A stack of four layers of electrons

Fermions with the Coulomb interaction fill parallel planes, each with density 1/(πr_s²) and a neutralizing background in that plane, with no tunnelling. In Hartree units, we bound the ground-state energy per particle, ε, for d = 1.5, 4 and 10.

Layer | Height z | Charge | r_s | Flavours | Principal masses
1 | 0 | −1 | 3 | 2 | 1
2 | d | −1 | 5 | 2 | 1, 5
3 | 2d | −1 | 5 | 1 | 0.5, 2.5
4 | 4d | −1 | 8 | 1 | 2, 8

Bounds on ε are rounded outwards (lower ones down, upper ones up). Gaps and the trial's gain come from the printed numbers.

A layer with ν flavours has kinetic energy at least t = 1/(ν m r_s²), and its Fermi sea has the exchange energy −8/(3π√ν r_s), with m the masses' geometric mean and exchange reduced by the ellipse. From above, each layer is independently a sea, a polarized sea or a crystal (a polarized determinant of Gaussians on a triangular lattice). Let x be its share of the particles.

Layer | Share x | t | Exchange | Best state | Kinetic | Potential
1 | 1600/2977 | 0.0556 | −0.200 | polarized | 0.1111 | −0.2829
2 | 576/2977 | 0.00894 | −0.115 | crystal | 0.0344 | −0.1887
3 | 576/2977 | 0.0358 | −0.163 | sea | 0.0358 | −0.1631
4 | 225/2977 | 0.00391 | −0.103 | crystal | 0.0116 | −0.1266
So Σxt = 0.0388 and ε ≤ −0.155.

From below (Onsager, Lieb–Narnhofer), smear each charge of layer i, and its background, over a ball of radius Rᵢ, and let zᵢⱼ be the layers' distances. By Newton's theorem that can only lower repulsion. The smeared energy is positive, once the self-energies 3x/(5R) are added. A sheet's potential is −2πn|z|, so unsmearing the backgrounds costs xᵢ⟨|zᵢⱼ + h − h′| − zᵢⱼ⟩/r_s,j² for each ordered pair of layers, h and h′ being heights in their balls. Within a layer that's 18xR/(35r_s²). For hollow shells 3/5 and 18/35 become 1/2 and 2/3.

d = 1.5 | 1 | 2 | 3 | 4
R | 2.8 | 2.8 | 3.2 | 4.8
R/r_s | 0.93 | 0.56 | 0.64 | 0.60
self-energy | 0.1152 | 0.0415 | 0.0363 | 0.0094
own background | 0.0860 | 0.0111 | 0.0127 | 0.0029
The overlap 1–2 (2.8 + 2.8 > 1.5) costs 0.0171, 2–3 (2.8 + 3.2 > 1.5) costs 0.0074, 1–3 (2.8 + 3.2 > 3) costs 0.0034, 3–4 (3.2 + 4.8 > 3) costs 0.0018 and 2–4 (2.8 + 4.8 > 4.5) costs 0.0003. The remaining overlap 1–4 costs less than 0.0001. So ε ≥ 0.0388 − 0.2024 − 0.1127 − 0.0301, which certifies −0.307.

d = 4 | 1 | 2 | 3 | 4
R | 3.1 | 4 | 4.6 | 7.7
R/r_s | 1.0 | 0.80 | 0.92 | 0.96
self-energy | 0.1040 | 0.0290 | 0.0252 | 0.0059
own background | 0.0952 | 0.0159 | 0.0183 | 0.0047
The overlap 2–3 (4 + 4.6 > 4) costs 0.0024, 1–2 (3.1 + 4 > 4) costs 0.0022 and 3–4 (4.6 + 7.7 > 8) costs 0.0002. So ε ≥ 0.0388 − 0.1641 − 0.1341 − 0.0048, which certifies −0.265.

d = 10 | 1 | 2 | 3 | 4
R | 3.2 | 5.4 | 5.4 | 8.6
R/r_s | 1.1 | 1.1 | 1.1 | 1.1
self-energy | 0.1008 | 0.0215 | 0.0215 | 0.0053
own background | 0.0983 | 0.0215 | 0.0215 | 0.0052
The overlap 2–3 costs less than 0.0001. So ε ≥ 0.0388 − 0.1491 − 0.1465 − 0.0001, which certifies −0.257.

ε ≥ | d = 1.5 | d = 4 | d = 10
equal shells | −0.327 (R = 2.4) | −0.285 (R = 2.9) | −0.281 (R = 3.1)
unequal shells | −0.322 | −0.277 | −0.269
unequal balls | −0.307 | −0.265 | −0.257
best gap/0.194, the trial's gain over Σxt | 78% | 57% | 53%